How much charge puts BH⁵⁺'s 2pπ level at −4.5?

An electron in ℝ³ has H = −½Δ − λ(5/r_A + 1/r_B) in atomic units, with A and B fixed 0.5 apart. 2pπ is the lowest level with axial angular momentum 1. We enclose the coupling λ at which its energy is −4.5.

Bounds are rounded outwards (lower ones down, upper ones up), and the denominator ⟨P·WP⟩ is rounded down. Gaps come from the printed bounds.

Put ξ = (r_A+r_B)/0.5, η = (r_B−r_A)/0.5 and ψ = (x+iy)e^(−0.75ξ)P(ξ,η), with AB along z. Times 2r_Ar_B, the equation becomes LP = λWP, with W = 3ξ + 2η ≥ 1 and
LP = −(ξ²−1)(P_ξξ − 1.5P_ξ) − 4ξ(P_ξ − 0.75P) − (1−η²)(P_ηη − 0.5625P) + 4ηP_η.
L is symmetric for the weight [(ξ²−1)(1−η²)]e^(−1.5ξ), under which ξ and η are independent, with ⟨ξ⟩ = 13/5, ⟨ξ²⟩ = 119/15, ⟨η²⟩ = 1/5, ⟨η⁴⟩ = 3/35, ⟨η⁶⟩ = 1/21 and ⟨η⁸⟩ = 1/33.

λ is the lowest eigenvalue of this problem, and Temple's bound needs a floor ρ under the second. The values of 1/λ are the eigenvalues of the attraction relative to −½Δ + 4.5. For one charge Z they are (1/3)Z times 1/2 (once), 1/3, 1/4, …, from hydrogen's levels at m = 1. By Weyl's inequality, the sum's second is at most A's second plus B's first. So 1/λ₂ ≤ (5/3)(1/3) + (1/3)(1/2), and ρ = 18/13 will do. Adding the two top ones already gives λ ≥ 1.

L acts as
L(1) = 0.5625 + 3ξ − 0.5625η²,
L(η) = 4.5625η + 3ξη − 0.5625η³,
L(η²) = −2 + 10.5625η² + 3ξη² − 0.5625η⁴,
so P = 13 + 7η + 2η² has LP = 3.3125 + 39ξ + 31.9375η + 21ξη + 13.8125η² + 6ξη² − 3.9375η³ − 1.125η⁴ and WP = 39ξ + 26η + 21ξη + 14η² + 6ξη² + 4η³.
Then ⟨P·LP⟩/⟨P·WP⟩ ≈ 1602.091/1556.034, the mean, is between 1.02959 and 1.0296, so λ ≤ 1.0296. The residual f = LP − 1.03WP is
3.3125 − 1.17ξ + 5.1575η − 0.63ξη − 0.6075η² − 0.18ξη² − 8.0575η³ − 1.125η⁴.
Averaged over η, f² is about 10.95 − 7.871ξ + 1.535ξ², and its exact coefficients give ⟨f²⟩ ≤ 2.67. The variance is at most ⟨f²/W⟩/⟨P·WP⟩, and W ≥ 1 puts that under 2.67/(1×1556.034) ≤ 0.00172. Temple's bound, mean − variance/(ρ − mean), is λ ≥ 1.02959 − 0.00172/(18/13 − 1.0296) ≥ 1.0247.

Goerisch's device recovers what W ≥ 1 wastes: for any polynomial w, ⟨f²/W⟩ ≤ 2⟨fw⟩ − ⟨Ww²⟩ + ⟨(f−Ww)²⟩/1. From 2.67 at w = 0, the best w of degrees (0,1) in ξ and η gives 2.36 (λ ≥ 1.02531), (1,2) gives 1.12 (λ ≥ 1.02756), (1,4) gives 0.617 (λ ≥ 1.02847), (2,6) gives 0.403 (λ ≥ 1.02886) and (4,8) gives 0.330 (λ ≥ 1.02899).

At w = 0, dropping any term but the 13 from 13 + 7η + 2η² leaves [0.65, 1.06] without 7η and [0.984, 1.032] without 2η².

Lehmann's method maximizes Temple's bound over all P of given degrees in ξ and η, still with ρ = 18/13. The small w has the same degrees as P, and the large w, which the gap refers to, one more in ξ and two more in η. Each row raises whichever degree turns out to help more.
degrees | λ ≥ (small w) | λ ≥ (large w) | λ ≤ | gap/λ | time
(0,0) | 0.700 | 0.985 | 1.058 | 7.1% | 1 ms
(0,1) | 1.0002 | 1.0239 | 1.0310 | 0.69% | 2 ms
(0,2) | 1.0257 | 1.0284 | 1.0296 | 0.12% | 3 ms
(1,2) | 1.02821 | 1.02903 | 1.02940 | 0.036% | 7 ms
(1,3) | 1.02892 | 1.02920 | 1.02938 | 0.017% | 10 ms
(2,3) | 1.029240 | 1.029312 | 1.029356 | 0.0043% | 20 ms
(3,3) | 1.029310 | 1.029338 | 1.029354 | 0.0016% | 40 ms
(4,3) | 1.0293288 | 1.0293463 | 1.0293533 | 0.00068% | 70 ms
(4,4) | 1.0293449 | 1.0293493 | 1.0293530 | 0.00036% | 0.1 s

By scaling, charges 5 and 1 at the distance 0.5λ have the energy (−4.5)/λ². By the virial theorem, distance times energy falls as they part, so BH⁵⁺ at 0.5 has 2pπ above (−4.5)/1.029349 ≥ −4.372.